From DQG towards DQG+T1+T2, one inequality at a time: HSiPH⁻, (8e, 7o)

The model geometry is planar Cs, with these bond lengths in Å: Si–P 2.15; Si–H1 1.56; P–H2 1.45. Angles: H1–Si–P 94°, H2–P–Si 95°. Dihedral: H1–Si–P–H2 180°. H is the Coulomb Hamiltonian of 8 electrons in the 7 natural orbitals of a ¹A′ CASSCF/def2-SVP solution, with 12 inner orbitals (10 a′, 2 a″) kept full. This finite model is defined by its integrals in double precision, and its lower bounds say nothing about the continuum.

Orbitals (Cs labels; main atomic weights):
1 (a′): σ(Si–P, Si–H1); Si 3s 72%, P 3p 15%
2 (a′): σ(Si–H1); Si 3p 52%, H1 1s 41%
3 (a′): σ(Si–P); P 3p 45%, Si 3p 42%
4 (a″): π(Si–P); P 3p 66%, Si 3p 33%
5 (a″): π*(Si–P); Si 3p 66%, P 3p 33%
6 (a′): σ*(Si–P); Si 3p 57%, P 3p 25%
7 (a′): σ*(Si–H1); Si 3p 38%, H1 1s 33%

The determinant Φ with occupations |2222000⟩ lies at −630.6008 hartree. E is H's lowest singlet eigenvalue, in millihartree (mEh) from there, and −E will be called the correlation energy. Starting from the DQG lower bound, how much does each short violated inequality of type T1 or T2 buy?

Energy bounds are rounded outwards (lower ones down, upper ones up). The gaps and percentages that follow come from the printed numbers.

⟨H⟩ is linear in the one- and two-electron density matrices (the moments), so its minimum under conditions that every state obeys is a lower bound, here certified in interval arithmetic. The minimizing moments are called the optimum. With annihilators a, occupations n = a†a and their total N, ⟨B†B⟩ ≥ 0 for any linear combination B of monomials aa (D), a†a† (Q) or a†a (G). For aaa (T1) or a†aa (T2), the three-electron terms cancel in ⟨B†B + BB†⟩ ≥ 0. The moments are spin-invariant, and obey the sum rules ⟨X(N − 8)⟩ = ⟨XS_z⟩ = 0 for X = 1 or a†a.

Full CI (260 ¹A′ functions) gives a state Ψ with the leading weights |2222000⟩ 0.929, |2220200⟩ 0.030, |2211110⟩ 0.012, |2022002⟩ 0.0053, |2202020⟩ 0.0039, |2022011⟩ 0.0022 and occupations 1.987, 1.976, 1.972, 1.920, 0.088, 0.033, 0.024. Ψ proves E ≤ −55.7778 and is numerically exact, so a lower bound's gap to that is its own slack. DQG gives E ≥ −62.88, a gap of 13% of the correlation energy, and DQG+T1+T2 gives E ≥ −55.9409 (0.29%, in 1.4 s). Each step below finds a few monomials that expose a violation in the last optimum, imposes the condition on all their combinations (a small block of its matrix), and minimizes again. Progress is given as a share of the way from DQG to DQG+T1+T2. Moments are uncertified, and those of the DQG optimum include the occupations 1.978, 1.969, 1.965, 1.910, 0.111, 0.040, 0.028.

Step 1. The optimum violates T1 on orbitals 1 [σ(Si–P, Si–H1)], 2 [σ(Si–H1)], 3 [σ(Si–P)], 5 [π*(Si–P)] and 6 [σ*(Si–P)]. Take B₁ = a₆↑a₅↑a₂↑, B₂ = a₆↑a₅↑a₁↑ and B₃ = a₆↑a₅↑a₃↑ (braces are anticommutators).
rounded mean of | Ψ | DQG
{B₁†, B₁} = n₂↑n₅↑n₆↑ + (1−n₂↑)(1−n₅↑)(1−n₆↑) = 1 − n₂↑ − n₅↑ − n₆↑ + n₂↑n₅↑ + n₂↑n₆↑ + n₅↑n₆↑ | 0.0105 | 0.0086
{B₂†, B₂} = n₁↑n₅↑n₆↑ + (1−n₁↑)(1−n₅↑)(1−n₆↑) | 0.0044 | 0.0040
{B₃†, B₃} = n₃↑n₅↑n₆↑ + (1−n₃↑)(1−n₅↑)(1−n₆↑) | 0.0022 | 0.0033
{B₁†, B₂} = [n₅↑n₆↑ − (1−n₅↑)(1−n₆↑)]a†₂↑a₁↑ = −(1 − n₅↑ − n₆↑)a†₂↑a₁↑ | −0.0024 | −0.0051
{B₁†, B₃} = [n₅↑n₆↑ − (1−n₅↑)(1−n₆↑)]a†₂↑a₃↑ = −(1 − n₅↑ − n₆↑)a†₂↑a₃↑ | −0.0028 | −0.0030
{B₂†, B₃} = [n₅↑n₆↑ − (1−n₅↑)(1−n₆↑)]a†₁↑a₃↑ = −(1 − n₅↑ − n₆↑)a†₁↑a₃↑ | 0.0001 | −0.0023
For B = B₁ + B₂ + B₃, the last column gives ⟨B†B + BB†⟩ = 0.0086 + 0.0040 + 0.0033 − 2×0.0051 − 2×0.0030 − 2×0.0023 = −0.0049, against 0.0069 in Ψ. Then E ≥ −62.82, up by 0.06, and 0.9% of the way.

Step 2. The optimum violates T2 on orbitals 3 [σ(Si–P)], 5 [π*(Si–P)] and 6 [σ*(Si–P)]. For B = a†₅↓a₆↑a₃↑, {B†, B} = n₃↑(1−n₅↓)n₆↑ + (1−n₃↑)n₅↓(1−n₆↑) = n₅↓ − n₃↑n₅↓ + n₃↑n₆↑ − n₅↓n₆↑ has the mean 0.0056 in Ψ, but −0.0015 in that optimum. Then E ≥ −62.81, up by 0.01, and 1.0% of the way.

Step 3. The optimum violates T2 on orbitals 3 [σ(Si–P)], 4 [π(Si–P)], 5 [π*(Si–P)] and 6 [σ*(Si–P)]. Take B₁ = a†₃↓a₄↑a₃↑ and B₂ = a†₅↓a₆↑a₃↑.
rounded mean of | Ψ | after step 2
{B₁†, B₁} = n₃↑(1−n₃↓)n₄↑ + (1−n₃↑)n₃↓(1−n₄↑) = n₃↓ − n₃↑n₃↓ + n₃↑n₄↑ − n₃↓n₄↑ | 0.0069 | 0.0055
{B₂†, B₂} = n₃↑(1−n₅↓)n₆↑ + (1−n₃↑)n₅↓(1−n₆↑) | 0.0056 | 0.0000
{B₁†, B₂} = [n₃↑ + (1−n₃↑)]a†₄↑a†₅↓a₆↑a₃↓ = a†₄↑a†₅↓a₆↑a₃↓ | 0.0015 | 0.0027
In the last column B₂ has a mean square of about zero, which by Cauchy–Schwarz leaves no room for such a cross term. For B = B₁ − 2B₂, ⟨B†B + BB†⟩ = 0.0055 + 4×0.0000 − 4×0.0027 = −0.0053, against 0.0233 in Ψ. Then E ≥ −62.78, up by 0.03, and 1.4% of the way.

Step 4. The optimum violates T1 on orbitals 1 [σ(Si–P, Si–H1)], 2 [σ(Si–H1)], 3 [σ(Si–P)], 6 [σ*(Si–P)] and 7 [σ*(Si–H1)]. Take B₁ = a₆↓a₂↑a₁↑, B₂ = a₇↓a₃↑a₁↑ and B₃ = a₇↓a₂↑a₁↑.
rounded mean of | Ψ | after step 3
{B₁†, B₁} = n₁↑n₂↑n₆↓ + (1−n₁↑)(1−n₂↑)(1−n₆↓) = 1 − n₁↑ − n₂↑ − n₆↓ + n₁↑n₂↑ + n₁↑n₆↓ + n₂↑n₆↓ | 0.0118 | 0.0092
{B₂†, B₂} = n₁↑n₃↑n₇↓ + (1−n₁↑)(1−n₃↑)(1−n₇↓) | 0.0092 | 0.0073
{B₃†, B₃} = n₁↑n₂↑n₇↓ + (1−n₁↑)(1−n₂↑)(1−n₇↓) | 0.0027 | 0.0015
{B₁†, B₂} = [n₁↑ + (1−n₁↑)]a†₂↑a†₆↓a₇↓a₃↑ = a†₂↑a†₆↓a₇↓a₃↑ | 0.0023 | 0.0025
{B₁†, B₃} = [n₁↑n₂↑ − (1−n₁↑)(1−n₂↑)]a†₆↓a₇↓ = −(1 − n₁↑ − n₂↑)a†₆↓a₇↓ | −0.0036 | −0.0042
{B₂†, B₃} = [n₁↑n₇↓ − (1−n₁↑)(1−n₇↓)]a†₃↑a₂↑ = −(1 − n₁↑ − n₇↓)a†₃↑a₂↑ | 0.0023 | 0.0021
For B = B₁ − B₂ + 2B₃, the last column gives ⟨B†B + BB†⟩ = 0.0092 + 0.0073 + 4×0.0015 − 2×0.0025 − 4×0.0042 − 4×0.0021 = −0.0077, against 0.0036 in Ψ. Then E ≥ −62.68, up by 0.10, and 2.9% of the way.

Step 5. The optimum violates T2 on orbitals 3 [σ(Si–P)], 4 [π(Si–P)], 5 [π*(Si–P)] and 6 [σ*(Si–P)]. Take B₁ = a†₃↓a₆↑a₄↑, B₂ = a†₆↓a₆↑a₅↑ and B₃ = a†₄↓a₆↑a₃↑.
rounded mean of | Ψ | after step 4
{B₁†, B₁} = (1−n₃↓)n₄↑n₆↑ + n₃↓(1−n₄↑)(1−n₆↑) = n₃↓ − n₃↓n₄↑ − n₃↓n₆↑ + n₄↑n₆↑ | 0.0362 | 0.0427
{B₂†, B₂} = n₅↑n₆↑(1−n₆↓) + (1−n₅↑)(1−n₆↑)n₆↓ | 0.0071 | 0.0033
{B₃†, B₃} = n₃↑(1−n₄↓)n₆↑ + (1−n₃↑)n₄↓(1−n₆↑) | 0.0030 | 0.0025
{B₁†, B₂} = [n₆↑ + (1−n₆↑)]a†₄↑a†₆↓a₅↑a₃↓ = a†₄↑a†₆↓a₅↑a₃↓ | −0.0112 | −0.0121
{B₁†, B₃} = −[n₆↑ + (1−n₆↑)]a†₄↑a†₄↓a₃↓a₃↑ = −a†₄↑a†₄↓a₃↓a₃↑ | −0.0038 | −0.0010
{B₂†, B₃} = [n₆↑ + (1−n₆↑)]a†₄↓a†₅↑a₆↓a₃↑ = a†₄↓a†₅↑a₆↓a₃↑ | 0.0015 | 0.0020
For B = B₁ + 3B₂ − 2B₃, the last column gives ⟨B†B + BB†⟩ = 0.0427 + 9×0.0033 + 4×0.0025 − 6×0.0121 + 4×0.0010 − 12×0.0020 = −0.0102, against 0.0421 in Ψ. Then E ≥ −62.65, up by 0.03, and 3.3% of the way.

Step 6. The optimum violates T1 on orbitals 1 [σ(Si–P, Si–H1)], 2 [σ(Si–H1)], 3 [σ(Si–P)], 5 [π*(Si–P)] and 6 [σ*(Si–P)]. Take B₁ = a₆↑a₅↓a₅↑, B₂ = a₆↑a₃↑a₂↓ and B₃ = a₆↑a₃↑a₁↓.
rounded mean of | Ψ | after step 5
{B₁†, B₁} = n₅↑n₅↓n₆↑ + (1−n₅↑)(1−n₅↓)(1−n₆↑) = 1 − n₅↑ − n₅↓ − n₆↑ + n₅↑n₅↓ + n₅↑n₆↑ + n₅↓n₆↑ | 0.9400 | 0.9377
{B₂†, B₂} = n₂↓n₃↑n₆↑ + (1−n₂↓)(1−n₃↑)(1−n₆↑) | 0.0039 | 0.0031
{B₃†, B₃} = n₁↓n₃↑n₆↑ + (1−n₁↓)(1−n₃↑)(1−n₆↑) | 0.0042 | 0.0016
{B₁†, B₂} = [n₆↑ + (1−n₆↑)]a†₅↑a†₅↓a₃↑a₂↓ = a†₅↑a†₅↓a₃↑a₂↓ | 0.0119 | 0.0257
{B₁†, B₃} = [n₆↑ + (1−n₆↑)]a†₅↑a†₅↓a₃↑a₁↓ = a†₅↑a†₅↓a₃↑a₁↓ | 0.0139 | 0.0206
{B₂†, B₃} = [n₃↑n₆↑ − (1−n₃↑)(1−n₆↑)]a†₂↓a₁↓ = −(1 − n₃↑ − n₆↑)a†₂↓a₁↓ | −0.0012 | −0.0024
For B = B₁ − 12B₂ − 14B₃, the last column gives ⟨B†B + BB†⟩ = 0.9377 + 144×0.0031 + 196×0.0016 − 24×0.0257 − 28×0.0206 − 336×0.0024 = −0.3023, against 1.2468 in Ψ. Then E ≥ −62.59, up by 0.06, and 4.2% of the way.

Step 7. The optimum violates T1 on orbitals 1 [σ(Si–P, Si–H1)], 2 [σ(Si–H1)], 3 [σ(Si–P)] and 7 [σ*(Si–H1)]. Take B₁ = a₇↑a₃↑a₁↑ and B₂ = a₇↑a₃↑a₂↑.
rounded mean of | Ψ | after step 6
{B₁†, B₁} = n₁↑n₃↑n₇↑ + (1−n₁↑)(1−n₃↑)(1−n₇↑) = 1 − n₁↑ − n₃↑ − n₇↑ + n₁↑n₃↑ + n₁↑n₇↑ + n₃↑n₇↑ | 0.0083 | 0.0070
{B₂†, B₂} = n₂↑n₃↑n₇↑ + (1−n₂↑)(1−n₃↑)(1−n₇↑) | 0.0017 | 0.0012
{B₁†, B₂} = [n₃↑n₇↑ − (1−n₃↑)(1−n₇↑)]a†₁↑a₂↑ = −(1 − n₃↑ − n₇↑)a†₁↑a₂↑ | 0.0025 | 0.0038
In the last column the cross term's size exceeds the Cauchy–Schwarz limit √(0.0070×0.0012) = 0.0029. For B = B₁ − 2B₂, ⟨B†B + BB†⟩ = 0.0070 + 4×0.0012 − 4×0.0038 = −0.0034, against 0.0051 in Ψ. Then E ≥ −62.58, up by 0.01, and 4.3% of the way.

Step 8. The optimum violates T2 on orbitals 1 [σ(Si–P, Si–H1)], 3 [σ(Si–P)], 4 [π(Si–P)], 5 [π*(Si–P)] and 6 [σ*(Si–P)]. Take B₁ = a†₄↓a₃↑a₁↑, B₂ = a†₅↓a₆↑a₁↑, B₃ = a†₃↓a₄↑a₁↑ and B₄ = a†₁↓a₄↑a₃↑, with {B₂†, B₄} = 0.
rounded mean of | Ψ | after step 7
{B₁†, B₁} = n₁↑n₃↑(1−n₄↓) + (1−n₁↑)(1−n₃↑)n₄↓ = n₄↓ + n₁↑n₃↑ − n₁↑n₄↓ − n₃↑n₄↓ | 0.0337 | 0.0382
{B₂†, B₂} = n₁↑(1−n₅↓)n₆↑ + (1−n₁↑)n₅↓(1−n₆↑) | 0.0129 | 0.0092
{B₃†, B₃} = n₁↑(1−n₃↓)n₄↑ + (1−n₁↑)n₃↓(1−n₄↑) | 0.0086 | 0.0086
{B₄†, B₄} = (1−n₁↓)n₃↑n₄↑ + n₁↓(1−n₃↑)(1−n₄↑) | 0.0080 | 0.0054
{B₁†, B₂} = [n₁↑ + (1−n₁↑)]a†₃↑a†₅↓a₆↑a₄↓ = a†₃↑a†₅↓a₆↑a₄↓ | −0.0112 | −0.0119
{B₁†, B₃} = −[n₁↑ + (1−n₁↑)]a†₃↑a†₃↓a₄↓a₄↑ = −a†₃↑a†₃↓a₄↓a₄↑ | −0.0038 | −0.0010
{B₁†, B₄} = [n₃↑ + (1−n₃↑)]a†₁↑a†₁↓a₄↓a₄↑ = a†₁↑a†₁↓a₄↓a₄↑ | 0.0083 | 0.0119
{B₂†, B₃} = [n₁↑ + (1−n₁↑)]a†₃↓a†₆↑a₅↓a₄↑ = a†₃↓a†₆↑a₅↓a₄↑ | 0.0015 | 0.0019
{B₃†, B₄} = −[n₄↑ + (1−n₄↑)]a†₁↑a†₁↓a₃↓a₃↑ = −a†₁↑a†₁↓a₃↓a₃↑ | −0.0033 | −0.0041
For B = B₁ + B₂ − B₃ − 2B₄, the last column gives ⟨B†B + BB†⟩ = 0.0382 + 0.0092 + 0.0086 + 4×0.0054 − 2×0.0119 + 2×0.0010 − 4×0.0119 − 2×0.0019 − 4×0.0041 = −0.0120, against 0.0230 in Ψ. Then E ≥ −62.50, up by 0.08, and 5.5% of the way.

Some later steps, taken in the same way:
step | type | the block's lowest eigenvalue | E ≥ | of the way | gap over −E
10 | T2 | −0.00073 | −62.47 | 5.9% | 12%
15 | T1 | −0.00048 | −62.38 | 7.2% | 12%
20 | T2 | −0.00089 | −62.28 | 8.6% | 12%
30 | T1 | −0.00051 | −62.06 | 12% | 11%
40 | T2 | −0.00010 | −62.01 | 13% | 11%

At step 10, withdrawing the block of step 1, 2, 3, 4, 5, 6, 7 or 8 would cost 0.01, under 0.01, under 0.01, 0.13, under 0.01, 0.09, 0.03 or 0.09 mEh. After step 40, the whole matrices still have an eigenvalue of −0.0058 in T1 and −0.010 in T2.